Gap of a valence-bond solid of spin 5/2

An infinite chain repeats the sites A, B, of spins 5/2, 5/2. H = Σhᵢ has P(5) on AB and P(2) + P(3) + P(4) + P(5) on BA, where P(J) projects two neighbours on total spin J. Bound the bulk gap Δ.

All bounds are rounded outwards (lower ones down, upper ones up). The percentage width comes from the printed bounds, as does the percentage after “at least”, which is rounded down.

The ground state Ω has n = 1, 4 spin-½ singlets on AB, BA, which caps J at 4, 1, and is unique by the AKLT argument. With x = Sᵢ·Sᵢ₊₁:
AB: J = 0, 1, 2, 3, 4, 5 has x = −35/4, −31/4, −23/4, −11/4, 5/4, 25/4
BA: J = 0, 1, 2, 3, 4, 5 has x = −35/4, −31/4, −23/4, −11/4, 5/4, 25/4, so h = −(4x + 35)(4x + 31)(128x³ − 752x² − 176x − 2215)/4838400

Upper bounds. The single mode ΣuᵢSᵢᶻΩ is orthogonal to Ω. Sᵢᶻ raises a bond's total spin J by at most 1, so the bond costs K|uᵢ − uᵢ₊₁|², with K the product of the top J's probability, the mean squared matrix element and the first penalty. Correlations are ⟨SᵢᶻSⱼᶻ⟩ = (Sᵢ+1)(Sⱼ+1)/3 times −n/(n+2) for each bond between.
bond | J: probability | squared element | K | −n/(n+2)
AB | 0: 1/15, 1: 14/75, 2: 4/15, 3: 7/25, 4: 1/5 | 4 → 5: 55/108 | 11/108 | −1/3
BA | 0: 5/12, 1: 7/12 | 1 → 2: 16/9 | 28/27 | −2/3
For uᵢ = (−1)ⁱ a cell has energy 41/9 and squared norm 21, so Δ ≤ 41/189. Optimizing a plane wave that alters Ω's matrix-product tensors on 1, 2, 3 sites (13, 112, 368 parameters, 0.8 s) gives Δ ≤ 0.164, 0.132, 0.129 at a phase per cell of 0. On 2 sites, waves with Sᶻ = 0, 1, 2 give 0.132, 0.132, 0.357.

On three sites the penalized spins of the two bonds overlap by 6j symbols. The lowest sectors of h₁ + h₂ with several states in which both bonds can be penalized:
sites | total spin | bond spins | overlaps | least nonzero level
ABA | 5/2 | 5 × 2,3,4,5 | [[5√55/84,5√77/252,√11/84,1/252]] | 11/21
ABA | 7/2 | 5 × 2,3,4,5 | [[5√33/42,√77/21,1/7,1/42]] | (E − 1)³(98E² − 196E + 33) = 0, E = (14 − √130)/14
ABA | 9/2 | 5 × 2,3,4,5 | [[√3003/84,√65/12,√91/28,1/12]] | 1
ABA | 11/2 | 5 × 3,4,5 | [[√182/18,√14/6,2/9]] | 1
ABA | 13/2 | 5 × 4,5 | [[√3/2,1/2]] | 1
BAB has the same least levels as ABA.
Over all sectors, listed or not, the nonzero levels are at least 0.1855 on ABA and BAB. As H² ≥ Σ(hᵢ + hᵢ₊₁)² − Σhᵢ², and h² is at most its largest weight times h, H² ≥ γH holds with γ, set by AB, equal to 0.1855 + 0.1855 − 1, which is not positive.

Lower bounds. Let εₘ be the least nonzero level of m consecutive terms with open ends. Terms more than 1 apart commute, so their products are ≥ 0, and ‖h‖ ≤ 1. Squaring the block and adding its translates, as Knabe did, then gives Δ ≥ (mεₘ − 1)/(m − 1), which no length below makes positive. More flexibly, a semidefinite program makes Σᵢⱼhᵢhⱼ/(m − |i − j|) − γΣhᵢ/m + Y⊗1 − 1⊗Y ≥ 0 on the block, where Y acts on the excited states of m − 1 terms, within each total spin. Over all translates Y cancels and only distant products are missing, so H² ≥ γH and Δ ≥ γ.
m | largest matrix | εₘ ≥ | its total spin and sites | unknowns in Y | γ | seconds
2 | 6 | 0.1855 | 7/2, ABA | 5 | fails (≈ −0.63) | 0.04
3 | 24 | 0.1669 | 3, ABAB | 118 | 0.0199 | 0.3
4 | 120 | 0.1568 | 7/2, ABABA | 2701 | 0.117 | 8

What mattered at m = 3. Each version of that inequality is limited by a worst block state (uncertified), whose products at distance 0, 1, … add up to about the best γ, in units of its energy. With Y = 0 it has 24, 52, 24% of its energy on successive terms, whereas Y forces equal shares, on average over where the block starts.
version | % of its energy in the leading parts of h | products by distance | γ
Y = 0 | AB(5): 48, BA(2): 35, BA(3): 15, BA(4): 2, the rest: <1 | 1.000, −1.241, 0.048 | none
no products beyond distance 1 | AB(5): 50, BA(2): 34, BA(3): 15, BA(4): 1, the rest: <1 | 1.000, −1.409 | none
full | AB(5): 54, BA(2): 39, BA(3): 7, the rest: <1 | 1.0000, −1.0812, 0.1011 | 0.0199

So 0.117 ≤ Δ ≤ 0.129, a width of 9.3% of the upper bound. The bound from the best explicit u above is too high by at least 68%.